Slowest relaxation of exchange of single quanta between equally spaced levels

N particles react by
A + C ⇌ 2B, k = 3 forward, 6 back
A + D ⇌ B + C, k = 6 forward, 9 back
A + E ⇌ B + D, k = 3 forward, 1 back
B + D ⇌ 2C, k = 12 forward, 9 back
B + E ⇌ C + D, k = 12 forward, 2 back
C + E ⇌ 2D, k = 9 forward, 2 back
at rates k·nn′/N, or k·n(n − 1)/N for like reactants. Bound the master equation's least nonzero decay rate Δ, over all compositions, as N → ∞.

All bounds are rounded outwards (lower ones down, upper ones up). The percentage width comes from the printed bounds.

Write dp/dt = −Hp/N. Detailed balance holds at A:B:C:D:E = 1:1:2:3:1, so H is similar to a sum of positive terms hᵢⱼ, one for each pair of particles. It conserves n(B) + 2n(C) + 3n(D) + 4n(E). Two particles: H = [[3,−12], [−3,12]] on AC,BB; H = [[6,−9], [−6,9]] on AD,BC; H = [[3,−1,0], [−3,13,−18], [0,−12,18]] on AE,BD,CC; H = [[12,−2], [−12,2]] on BE,CD; H = [[9,−4], [−9,4]] on CE,DD; and H = 0 on any other pair. So a pair term has norm at most 30.454.

Upper bounds. The fractions obey a′ = −3ac − 6ad − 3ae + 6b² + 9bc + bd, b′ = 6ac + 6ad + 3ae − 12b² − 9bc − 13bd − 12be + 9c² + 2cd, c′ = −3ac + 6ad + 6b² − 9bc + 24bd + 12be − 18c² − 2cd − 9ce + 2d², d′ = −6ad + 3ae + 9bc − 13bd + 12be + 9c² − 2cd + 18ce − 4d², e′ = −3ae + bd − 12be + 2cd − 9ce + 2d². Near an equilibrium, linear observables are eigenfunctions up to an error of order 1/√N, so each nonzero eigenvalue x of the linearized dynamics is at least Δ. Among the species present, its matrix is minus the Jacobian. For absent species it is instead minus the rate matrix of one such particle in that background, which counts as lost when a reaction leaves two of them. A search for equilibria with low x gave these examples. By composition A:B:C:D:E,
1:0:0:0:0 has [[0,0,0,0,0], [0,0,0,0,0], [0,0,3,0,0], [0,0,0,6,0], [0,0,0,0,3]], x²(x − 3)²(x − 6) = 0, so Δ ≤ 3.
0:0:0:0:1 has [[3,0,0,0,0], [0,12,0,0,0], [0,0,9,0,0], [0,0,0,0,0], [0,0,0,0,0]], x²(x − 3)(x − 9)(x − 12) = 0, so Δ ≤ 3.
1:6:72:648:1296 has [[7992,−1368,−51,0,3], [−8208,24768,−2544,−72,69], [−3672,−30528,15609,−2598,576], [0,−7776,−23382,5412,−1371], [3888,14904,10368,−2742,723]]/2023, so Δ ≤ 3.653.
1:1:2:3:1 has [[27,−33,−6,5,3], [−33,93,−39,3,9], [−12,−78,99,−38,6], [15,9,−57,47,−51], [3,9,3,−17,33]]/8, x²(32x³ − 1196x² + 13008x − 40365) = 0, so Δ ≤ 5.386.
1:2:8:24:16 has [[216,−120,−15,4,3], [−240,624,−180,4,21], [−120,−720,501,−134,48], [96,48,−402,240,−171], [48,168,96,−114,99]]/51, x²(14739x³ − 485520x² + 4485535x − 11367510) = 0, so Δ ≤ 4.201.

Lower bounds. H² sums products of pair terms that coincide (≥ 0), share one particle (T) or are disjoint (R ≥ 0). If T + tR ≥ κH for n particles and some fixed t, averaging over the n-subsets of N particles gives T + tR(n − 3)/(N − 3) ≥ κH(N − 2)/(n − 2). For large N the left side is at most H², so Δ ≥ κ/(n − 2). For n = 3, κ is the least generalized eigenvalue away from the zero mode. On the worst classes of connected states on which H acts:
AAC,ABB: H = [[6,−12], [−6,12]], T = [[18,−36], [−18,36]], κ = 3
AAD,ABC,BBB: H = [[12,−9,0], [−12,12,−36], [0,−3,36]], T = [[72,−81,324], [−108,180,−1188], [36,−99,864]], κ² − 30κ + 117 = 0, κ = 15 − 6√3
AAE,ABD,ACC,BBC: H = [[6,−1,0,0], [−6,19,−18,−18], [0,−12,24,−12], [0,−6,−6,30]], T = [[18,−9,0,18], [−54,213,−108,−396], [0,−72,234,−252], [36,−132,−126,630]], 2κ³ − 65κ² + 526κ − 993 = 0, κ = 2.734
ABE,ACD,BBD,BCC: H = [[15,−2,−2,0], [−12,11,−12,−18], [−3,−3,38,−18], [0,−6,−24,36]], T = [[75,−18,−50,54], [−108,126,48,−360], [−75,12,962,−720], [108,−120,−960,1026]], 64κ³ − 2995κ² + 33369κ − 94926 = 0, κ = 4.460
ACE,ADD,BBE,BCD,CCC: H = [[15,−4,−12,−1,0], [−9,16,0,−9,0], [−3,0,36,−2,0], [−3,−12,−24,24,−54], [0,0,0,−12,54]], T = [[126,−60,−408,37,0], [−135,168,324,−216,486], [−102,36,864,−89,108], [111,−288,−1068,832,−2538], [0,144,288,−564,1944]], 47κ⁴ − 3520κ³ + 77978κ² − 542550κ + 984312 = 0, κ = 2.812
ADE,BCE,BDD,CCD: H = [[9,−9,−2,0], [−6,30,−4,−4], [−3,−9,30,−18], [0,−12,−24,22]], T = [[39,−198,−10,54], [−132,618,−80,−80], [−15,−180,546,−342], [108,−240,−456,368]], 40κ³ − 1518κ² + 13539κ + 15556 = 0, κ = −1.027
AEE,BDE,CCE,CDD: H = [[6,−1,0,0], [−6,25,−18,−4], [0,−12,36,−4], [0,−12,−18,8]], T = [[18,−15,0,4], [−90,339,−468,−4], [0,−312,810,−76], [72,−12,−342,76]], 3κ³ − 99κ² + 740κ − 942 = 0, κ = 1.598
BEE,CDE,DDD: H = [[24,−2,0], [−24,11,−12], [0,−9,12]], T = [[288,−42,24], [−504,132,−120], [216,−90,96]], κ² − 20κ + 78 = 0, κ = 10 − √22
That proves nothing.
For n = 4, t = 1, κ is the least generalized eigenvalue away from the zero mode. On the worst classes of connected states on which H acts:
ACEE,ADDE,BBEE,BCDE,BDDD,CCCE,CCDD: H = [[27,−4,−12,−1,0,0,0], [−18,19,0,−9,−3,0,0], [−3,0,60,−2,0,0,0], [−6,−12,−48,45,−12,−54,−8], [0,−3,0,−9,51,0,−18], [0,0,0,−12,0,81,−4], [0,0,0,−12,−36,−27,30]], T + R = [[540,−120,−816,4,24,0,8], [−540,306,648,−396,−54,486,108], [−204,36,2880,−179,24,108,16], [24,−528,−4296,2251,−672,−4914,−56], [108,−54,432,−504,2046,972,−828], [0,144,576,−1092,288,5346,−296], [72,216,576,−84,−1656,−1998,1048]], κ = 2.732
ADEE,BCEE,BDDE,CCDE,CDDD: H = [[12,−9,−2,0,0], [−6,51,−4,−4,0], [−6,−18,42,−18,−6], [0,−24,−24,40,−12], [0,0,−12,−18,18]], T + R = [[96,−396,−40,54,12], [−264,2118,−212,−236,72], [−120,−954,1356,−738,−60], [216,−1416,−984,1514,−396], [72,648,−120,−594,372]], κ = 1.927
So Δ ≥ 0.963.

Lower bounds on Δ as n grows. Knabe's version uses only the n-particle gap ε and the pair term's norm, and the other columns are κ/(n − 2):
n | largest matrix | gap ε of H ≥ | Knabe (ε − 30.454)/(n − 2) | t = 0 | t = 1 | t = 100 | seconds
3 | 5 | 5.982 | none | fails (≈ −1.0) | fails (≈ −1.0) | fails (≈ −1.0) | 0.1
4 | 8 | 8.794 | none | 0.774 | 0.963 | 1.34 | 0.1
5 | 12 | 11.72 | none | 1.58 | 1.73 | 1.96 | 0.1
7 | 24 | 17.67 | none | 2.20 | 2.41 | 2.62 | 0.2
10 | 55 | 26.66 | none | 2.63 | 2.83 | 2.83 | 0.4
15 | 150 | 41.42 | 0.843 | 2.83 | 2.86 | 2.86 | 2

So 2.86 ≤ Δ ≤ 3, a width of 4.7% of the upper bound. A worst state (uncertified) at n = 15, t = 100 has mean composition 93:1:≈0:<1:6%, against 100:0:0:0:0% for the nearest tied best equilibrium above.